Completing the square for HeH₄⁵⁺ as a centred trigonal pyramid

Nucleus 1 (charge 2) is at (0,0,0); nuclei 2–4 (charge 1) are at height z = 0, 1.5 from the z axis, at azimuths 0°, 120° and 240°; nucleus 5 (charge 1) is at (0,0,1.8). They are held fixed. An electron in ℝ³, at distances r₁, …, r₅ from them, has H = −½Δ − 2/r₁ − 1/r₂ − 1/r₃ − 1/r₄ − 1/r₅ in atomic units. We bound its ground energy E from below by an inequality that holds point by point.

Bounds are rounded outwards (lower ones down, upper ones up). Gaps, and the percentages of them closed, come from the printed numbers.

For any real vector field F, ‖∇ψ + Fψ‖² ≥ 0 shows that E is at least the infimum of W = V + ½div F − ½|F|², V being H's potential. With unit vectors uᵢ pointing away from the nuclei, div uᵢ = 2/rᵢ. So F = 2u₁ + u₂ + u₃ + u₄ + u₅ cancels V exactly, but reaches |F| = 6 far away and proves only E ≥ −18.

The point group C₃v makes the sites within {2–4} equivalent. The distances are
site | to 1 | to 2 | to 3 | to 4 | to 5
1 | 0 | 1.5 | 1.5 | 1.5 | 1.8
2 | 1.5 | 0 | 2.60 | 2.60 | 2.34
5 | 1.8 | 2.34 | 2.34 | 2.34 | 0

Keep those cusps but let F = Σ fᵢuᵢ weaken with tᵢ = rᵢ/(rᵢ + 1.5). Then V + ½div F = Σ [(fᵢ − Zᵢ)/rᵢ + ½uᵢ·∇fᵢ], Zᵢ being the charges. Tuning the coefficients, and then searching among round ones nearby, gives
f₁ = 2 − 2.5t₁ + 1.6t₁² + 3.4t₁(t₂+t₃+t₄) + 1.7t₁t₅,
f₂ = 1 − 2.8t₂ − 4t₂² + 1.2t₂t₁ + 0.2t₂(t₃+t₄) + t₂t₅,
f₅ = 1 − 1.1t₅ + 0.2t₅² + 0.7t₅t₁ − 0.5t₅(t₂+t₃+t₄),
and the others by symmetry. Far away every t is 1, so Σ fᵢ = 13 + 3×(−3.2) + (−0.7) = 2.7 and W = −3.645. At some nearer points, in floating point, with W from the two rounded columns before it:
point | all tᵢ | all fᵢ | V + ½div F | ½F² | W
centroid | 0.19 0.51 0.51 0.51 0.49 | 2.74 −0.98 −0.98 −0.98 0.20 | −3.043 | 1.711 | −4.754
midway 1–2 | 0.33 0.33 0.57 0.57 0.57 | 3.33 0.02 −1.24 −1.24 0.16 | −2.976 | 1.136 | −4.112
midway 1–5 | 0.38 0.54 0.54 0.54 0.38 | 3.59 −1.11 −1.11 −1.11 0.41 | −3.304 | 1.075 | −4.379
midway 2–5 | 0.44 0.44 0.59 0.59 0.44 | 3.96 −0.47 −1.37 −1.37 0.33 | −2.929 | 1.515 | −4.444
midway 2–3 | 0.33 0.46 0.46 0.60 0.57 | 3.40 −0.61 −0.61 −1.43 0.14 | −2.703 | 2.053 | −4.756
At a nucleus W stays finite, but can depend on the direction of approach: −4.71 ± 0.03 at 1, −3.73 ± 0.78 at 2 and −4.69 ± 0.07 at 5. The lowest value that a search finds is −4.773, at the distances 0.22, 1.5, 1.5, 1.5, 1.6 from the nuclei. Points prove nothing between them, so interval arithmetic covers space, up to symmetry, with about 100000 boxes, and proves W ≥ −4.78 in all of them and beyond. Hence E ≥ −4.78.

W is concave in the coefficients, so tuning them is a convex problem. The proved floors below come from unrounded coefficients, tuned with a penalty on their size and a margin far away to spare boxes; the last column is the optimum without those, on sample points and uncertified. If ten million boxes give no proof, the penalty is raised, and the table counts only the last try. Gaps are measured from the top of −4.5649 ≤ E ≤ −4.5549, which 16 Sturmian shells give in 4.1 s.
terms in fᵢ | coefficients | E ≥ | gap/(−E) | boxes | time | optimum
tᵢ | 3 | −6.13 | 35% | 2000 | 0.6 s | −6.11
up to tᵢ² | 6 | −5.5 | 21% | 30000 | 0.7 s | −5.45
up to tᵢ⁴ | 12 | −4.86 | 6.7% | 2000000 | 4.0 s | −4.84
up to tᵢ², tᵢtⱼ | 13 | −4.661 | 2.3% | 1000000 | 9.2 s | −4.658
up to tᵢ³, tᵢtⱼ | 16 | −4.639 | 1.8% | 800000 | 5.6 s | −4.636
up to tᵢ⁴, tᵢtⱼ, tᵢ²tⱼ, tᵢtⱼ² | 33 | −4.579 | 0.53% | 3000000 | 23 s | −4.568

From the optimum −5.45, two more powers of tᵢ close 68% of the gap, and the products tᵢtⱼ instead close 88%. Leaving out one product and its symmetric partners lowers the optimum −4.658 to −4.793 for t₁t₂ (1.5 apart) and −4.741 for t₂t₃ (2.60 apart), but widens the fourth row's optimal gap by under a fifth for t₁t₅ (1.8 apart) or t₂t₅ (2.34 apart).